A one-dimensional cluster ABCD with contact forces

The real line holds one particle A of mass 2, one particle B of mass 5, one particle C of mass 2 and one particle D of mass 1. H = Σpᵢ²/2mᵢ + Σgᵢⱼδ(xᵢ − xⱼ) over six pairs (ħ = 1), where g(AB) = −1, g(AC) = −1, g(AD) = −4, g(BC) = −1, g(BD) = −4 and g(CD) = −1. Is ABCD stable, and where is the bottom E of its spectrum?

Decimal bounds, including those on the margin of stability, are rounded outwards (lower ones down, upper ones up). Percentages come from the printed bounds.

A pair of reduced mass μ has the cusp exp(−κ|x|), with κ = −μg: κ(AB) = 1 × 10/7 = 10/7, κ(AC) = 1 × 1 = 1, κ(AD) = 4 × 2/3 = 8/3, κ(BC) = 1 × 10/7 = 10/7, κ(BD) = 4 × 5/6 = 10/3 and κ(CD) = 1 × 2/3 = 2/3. So AB is bound at −½ × 10/7 × 1 = −5/7, AC is bound at −½ × 1 × 1 = −1/2, AD is bound at −½ × 8/3 × 4 = −16/3, BC is bound at −½ × 10/7 × 1 = −5/7, BD is bound at −½ × 10/3 × 4 = −20/3 and CD is bound at −½ × 2/3 × 1 = −1/3.

Hall–Post: the internal kinetic energy is the sum of the pairs' relative ones with weights (mᵢ + mⱼ)/10, and each weight divides that pair's energy. That gives E ≥ −(5/7)/(7/10) − (1/2)/(2/5) − (16/3)/(3/10) − (5/7)/(7/10) − (20/3)/(3/5) − (1/3)/(3/10) = −6525/196 ≥ −33.2909.

Barta: E is at least the least Hψ/ψ of any positive ψ. The product ψ of the six cusps cancels every δ, and decays in each gap at the rate a = Σκ of the pairs spanning it. With vᵢ = −∂ᵢ ln ψ/mᵢ, the twelve orderings up to reflection have
ordering | a | v | Hψ/ψ = −Σ½mv² | probability
ABCD | 107/21, 59/7, 20/3 | −107/42, −2/3, 37/42, 20/3 | −26989/882 | 0.0483
ABDC | 107/21, 59/7, 65/21 | −107/42, −2/3, 16/3, 65/42 | −21361/882 | 0.1040
ACBD | 107/21, 130/21, 20/3 | −107/42, −23/42, −2/21, 20/3 | −25609/882 | 0.0658
ACDB | 107/21, 130/21, 130/21 | −107/42, −23/42, 0, 26/21 | −1041/98 | 0.0708
ADBC | 107/21, 45/7, 65/21 | −107/42, −4/3, 2/3, 65/42 | −9601/882 | 0.1364
ADCB | 107/21, 45/7, 130/21 | −107/42, −4/3, 5/42, 26/21 | −9901/882 | 0.0682
BACD | 130/21, 59/7, 20/3 | −26/21, −47/42, 37/42, 20/3 | −24769/882 | 0.0398
BADC | 130/21, 59/7, 65/21 | −26/21, −47/42, 16/3, 65/42 | −19141/882 | 0.0856
BCAD | 130/21, 45/7, 20/3 | −26/21, −5/42, −5/42, 20/3 | −23005/882 | 0.0521
BDAC | 130/21, 130/21, 65/21 | −26/21, 0, 65/42, 65/42 | −845/98 | 0.1166
CABD | 65/21, 130/21, 20/3 | −65/42, −65/42, −2/21, 20/3 | −23845/882 | 0.1082
CBAD | 65/21, 45/7, 20/3 | −65/42, −2/3, −5/42, 20/3 | −22705/882 | 0.1042
The least value, in ABCD, proves E ≥ −26989/882 ≥ −30.5998. The probabilities go as 1/Πa, and averaging with their unrounded values gives E ≤ −19.8572.

The v need not be a gradient. Squaring ∂ᵢ + mᵢvᵢ proves E ≥ −max Σ½mv² whenever the separation speeds of two neighbours, before and after their exchange, add up to at least −2g: 2 for AB, 2 for AC, 8 for AD, 2 for BC, 8 for BD and 2 for CD. The optimum rounds to this, with v reversed and negated in mirror images.
ordering | v | Σ½mv²
ABCD | −2.14, −0.54, 0.72, 5.5 | 20.952
ABDC | −2.38, −0.7, 4.62, 1.84 | 20.9472
ACBD | −2.37, −0.63, 0.11, 5.47 | 21.0045
ACDB | −3.28, −1.03, −0.76, 1.88 | 20.9441
ADBC | −3.66, −1.64, 1.04, 1.89 | 21.0165
ADCB | −3.71, −1.31, 0.42, 1.57 | 20.9608
BACD | −1.16, −0.76, 0.83, 5.71 | 20.93255
BADC | −1.34, −1.02, 4.83, 1.95 | 20.99635
BCAD | −1.22, −0.15, 0.26, 5.86 | 20.9809
BDAC | −1.97, 0.35, 2.5, 2.25 | 21.076
CABD | −1.63, −1.37, 0.05, 5.73 | 20.9565
CBAD | −1.52, −0.59, −0.01, 5.97 | 21.0012
In CBAD, for instance, CB has 0.93 + 1.07 = 2 with BCAD, BA has 0.58 + 1.42 = 2 with CABD and AD has 5.98 + 2.02 = 8 with CBDA. Hence E ≥ −21.076.

For an upper bound, let the rate in a gap depend freely on the two groups that it separates: a = 5.7 for A–BCD, 7.3 for B–ACD, 3.5 for C–ABD, 6 for D–ABC, 8.3 for AB–CD, 7 for AC–BD and 7.1 for AD–BC.
ordering | probability | v | Σ½mv² | contacts Σga
ABCD | 0.0614 | −2.85, −0.52, 1.15, 6 | 28.12 | −5.7 − 8.3 − 6 = −20
ABDC | 0.1052 | −2.85, −0.52, 4.8, 1.75 | 23.38 | −5.7 − 33.2 − 3.5 = −42.4
ACBD | 0.0728 | −2.85, −0.65, 0.2, 6 | 26.65 | −5.7 − 7 − 24 = −36.7
ACDB | 0.0598 | −2.85, −0.65, −0.3, 1.46 | 13.92 | −5.7 − 7 − 29.2 = −41.9
ADBC | 0.1230 | −2.85, −1.4, 0.72, 1.75 | 13.46 | −22.8 − 28.4 − 3.5 = −54.7
ADCB | 0.0590 | −2.85, −1.4, −0.1, 1.46 | 14.44 | −22.8 − 7.1 − 7.3 = −37.2
BACD | 0.0479 | −1.46, −0.5, 1.15, 6 | 24.90 | −7.3 − 8.3 − 6 = −21.6
BADC | 0.0822 | −1.46, −0.5, 4.8, 1.75 | 20.16 | −7.3 − 33.2 − 3.5 = −44
BCAD | 0.0560 | −1.46, 0.1, 0.55, 6 | 23.64 | −7.3 − 7.1 − 24 = −38.4
BDAC | 0.0974 | −1.46, 0.3, 1.75, 1.75 | 11.50 | −29.2 − 28 − 3.5 = −60.7
CABD | 0.1185 | −1.75, −1.75, 0.2, 6 | 24.23 | −3.5 − 7 − 24 = −34.5
CBAD | 0.1168 | −1.75, −0.72, 0.55, 6 | 22.66 | −3.5 − 7.1 − 24 = −34.6
The unrounded entries give E ≤ −20.3545, and sums of 3, 8 and 24 such functions give −20.4155, −20.5077 and −20.5458 (1.2 s).

Against E ≤ −20.5458, relative gaps are 62% for Hall–Post, 49% for Barta and 2.1% for the unrounded v, whose bound is −20.9829 (30 ms). Uncertified, the optimum's multipliers (and the trial state) give probability 0.126 (0.120) to CABD, 0.104 (0.118) to ADBC and 0.127 (0.117) to CBAD, the trial state's three likeliest orderings, while ⟨δ⟩ is 3.22 (3.45) for AB, 2.28 (2.33) for AC, 3.65 (3.50) for AD, 2.59 (2.67) for BC, 4.24 (4.09) for BD and 2.31 (2.20) for CD.

The same bound on the fragments gives thresholds of at least −16.7408 for C + ABD, at least −8.8031 for A + BCD, −43/6 for AC + BD, at least −7.0587 for B + ACD, −127/21 for AD + BC, at least −2.5728 for D + ABC and −22/21 for AB + CD. So ABCD is stable, by at least 3.8050, or about 19% of |E|.